Moment hierarchy for the spin-1 Heisenberg model on the rhombus-decorated face-centred cubic lattice

Spins 1 sit on the infinite face-centred cubic lattice with every bond replaced by two paths of two bonds. Its 3D cell has 13 sites (A, B1 to B12), and B1(0,−1,−1) is B1 shifted by (0,−1,−1) cells. Each cell's 24 bonds are equivalent, with J = 1: A–B1, A–B1(0,−1,−1), A–B2, A–B2(0,1,1), A–B3, A–B3(−1,0,−1), A–B4, A–B4(1,−1,0), A–B5, A–B5(0,0,1), A–B6, A–B6(−1,1,0), A–B7, A–B7(1,0,0), A–B8, A–B8(0,1,0), A–B9, A–B9(0,1,0), A–B10, A–B10(0,0,−1), A–B11, A–B11(1,0,1), A–B12, A–B12(−1,0,0).
H = Σ J Sᵢ·Sⱼ counts each bond once, with ħ = 1. Bound the ground-state energy per site, e.

Bounds and proved ranges are rounded outwards (lower ends down, upper ends up). Gaps and percentages come from the printed numbers.

Let c be the mean of ⟨S·S⟩ over the bonds. Then e = (24/13)c. Squares give a first bound. Their four-spin terms cancel by S×S = iS, and an unbonded pair is given its extreme S·S.
Let S be A's spin, and L the sum over B1, B1(0,−1,−1), B2, B2(0,1,1), B3, B3(−1,0,−1), B4, B4(1,−1,0), B5, B5(0,0,1), B6, B6(−1,1,0), B7, B7(1,0,0), B8, B8(0,1,0), B9, B9(0,1,0), B10, B10(0,0,−1), B11, B11(1,0,1), B12, B12(−1,0,0). For U = −25S − L + iS×L and V = 25 + S·L,
  0 ≤ U†·U + V² = 1875 + 147S·L + 3L².
On average S·L = 24c and L² ≤ 600, so 3528c ≥ −3675.
Multiplying by 5233/10000000 gives e ≥ −1.92313 + R, with the remainder R = −0.00005 c (rounded away from zero). Since c ≤ 1, R ≥ −0.00005. So e ≥ −1.9232.

Any state bounds e from above. These repeat a unit along the given cell vectors, perhaps with commuting or disjoint gates on top, so that interval arithmetic can evaluate them on the infinite lattice.
optimized unit | repeated by | e ≤
13 unentangled spins | (1,0,0) (0,1,0) (0,0,1) | −1.8461
13 spins with 24 commuting gates exp(−iθSᶻSᶻ), one a bond, in local axes | (1,0,0) (0,1,0) (0,0,1) | −1.9185
one 10-site and three 1-site clusters | (1,0,0) (0,1,0) (0,0,1) | −1.8738
one 10-site and three 1-site clusters joined by one 3-site gate | (1,0,0) (0,1,0) (0,0,1) | −1.8803

The matrix ⟨P†Q⟩ over any list of operators is positive semidefinite in every state. A ground state averaged over symmetries keeps its energy, so entries can be equated under translations and 96 point operations, and many vanish or coincide by spin symmetries and time reversal. Optimizing over the remaining entries, or moments, is a semidefinite program, whose dual certificate is verified in interval arithmetic. Lists are centred on A and B1, with 1 included, and reach is the sum of an operator's sites' distances from the centre, in bonds. For example, with A, B1, B2 as sites 0 to 2, the matrix's real part, summed over components, includes
P \ Q | S₀ | S₁ | S₂ | iS₀×S₁ | iS₀×S₂
S₀ | 2 | c | c | −c | −c
S₁ | c | 2 | ⟨S₁·S₂⟩ | c | 0
S₂ | c | ⟨S₁·S₂⟩ | 2 | 0 | c
iS₀×S₁ | −c | c | 0 | 4 − c − ⟨(S₀·S₁)²⟩ | 2⟨S₁·S₂⟩ − Re⟨(S₀·S₁)(S₀·S₂)⟩
iS₀×S₂ | −c | 0 | c | 2⟨S₁·S₂⟩ − Re⟨(S₀·S₁)(S₀·S₂)⟩ | 4 − c − ⟨(S₀·S₂)²⟩

rung | operators added (how many at each centre) | moments | e ≥ | relative gap to −1.9185 | seconds
1 | Sᵢ to reach 1 (25+3) | 11 | −3.6924 | 92% | <0.1
2 | Sᵢ to reach 2 (37+48) | 52 | −3.6924 | 92% | <0.1
3 | Sᵢ·Sⱼ on bonds to reach 3 (48+48) | 122 | −3.6924 | 92% | <0.1
4 | Sᵢ×Sⱼ on bonds to reach 3 (48+48) | 239 | −2.1281 | 11% | 0.2
5 | rank-2 SᵢSⱼ on bonds to reach 3 (48+48) | 239 | −2.1281 | 11% | 0.3
6 | products of spins two steps apart to reach 2 (864+138) | 1639 | −1.9208 | 0.12% | 12
Rank 2 is the symmetric traceless part of the tensor product, and pairs two steps apart get all three products. The levels of a 24-arm star require 24c ≥ −25, but rungs 1, 2, 3, 4 and 5 have −48.001, −48.001, −48.001, −27.665 and −27.665. Rung 6 has −24.970.

Starting from rung 5's −2.1281, each group of operators is either dropped or extended by one shell, and the extensions' gains were used to choose rung 6:
operators | e ≥ if dropped | next reach (how many) | moments | e ≥ if extended
Sᵢ | −3.3105 | 3 (253+66) | 333 | −2.1254
Sᵢ·Sⱼ on bonds | −2.5937 | 5 (312+92) | 421 | −2.1281
Sᵢ×Sⱼ on bonds | −3.6924 | 5 (312+92) | 603 | −2.1256
rank-2 SᵢSⱼ on bonds | −2.1281 | 5 (312+92) | 785 | −2.1281
products of spins two steps apart | absent | 2 (864+138) | 1639 | −1.9208
Dropping Sᵢ×Sⱼ on bonds costs most, 1.5643 or 746% of that rung's gap. Of the extensions that were run, that of products of spins two steps apart gains most, 0.2073 or 99% of that rung's gap.

Rung 6 raises the −1.9232 worked out above to −1.9208, with a separate certificate that isn't printed. So −1.9208 ≤ e ≤ −1.9185, which is 0.0724 to 0.0747 below the unentangled state's −1.8461. Quantum Monte Carlo on 832 sites at temperature 1/20 gives an uncertified −1.9200 ± 0.0003. Minimizing and maximizing a mean under rung 5 and e ≤ −1.9185 bounds it too.
symmetry-averaged mean | rung 6, uncertified | proved range
S·S on A–A(1,0,0) (2 steps) | 0.935 | ≥ 0.225
S·S on A–B1(0,−1,0) (3 steps) | −0.964 | −1.305 to −0.322
S·S on A–B1(1,0,0) (3 steps) | −0.963 | −1.410 to 0.060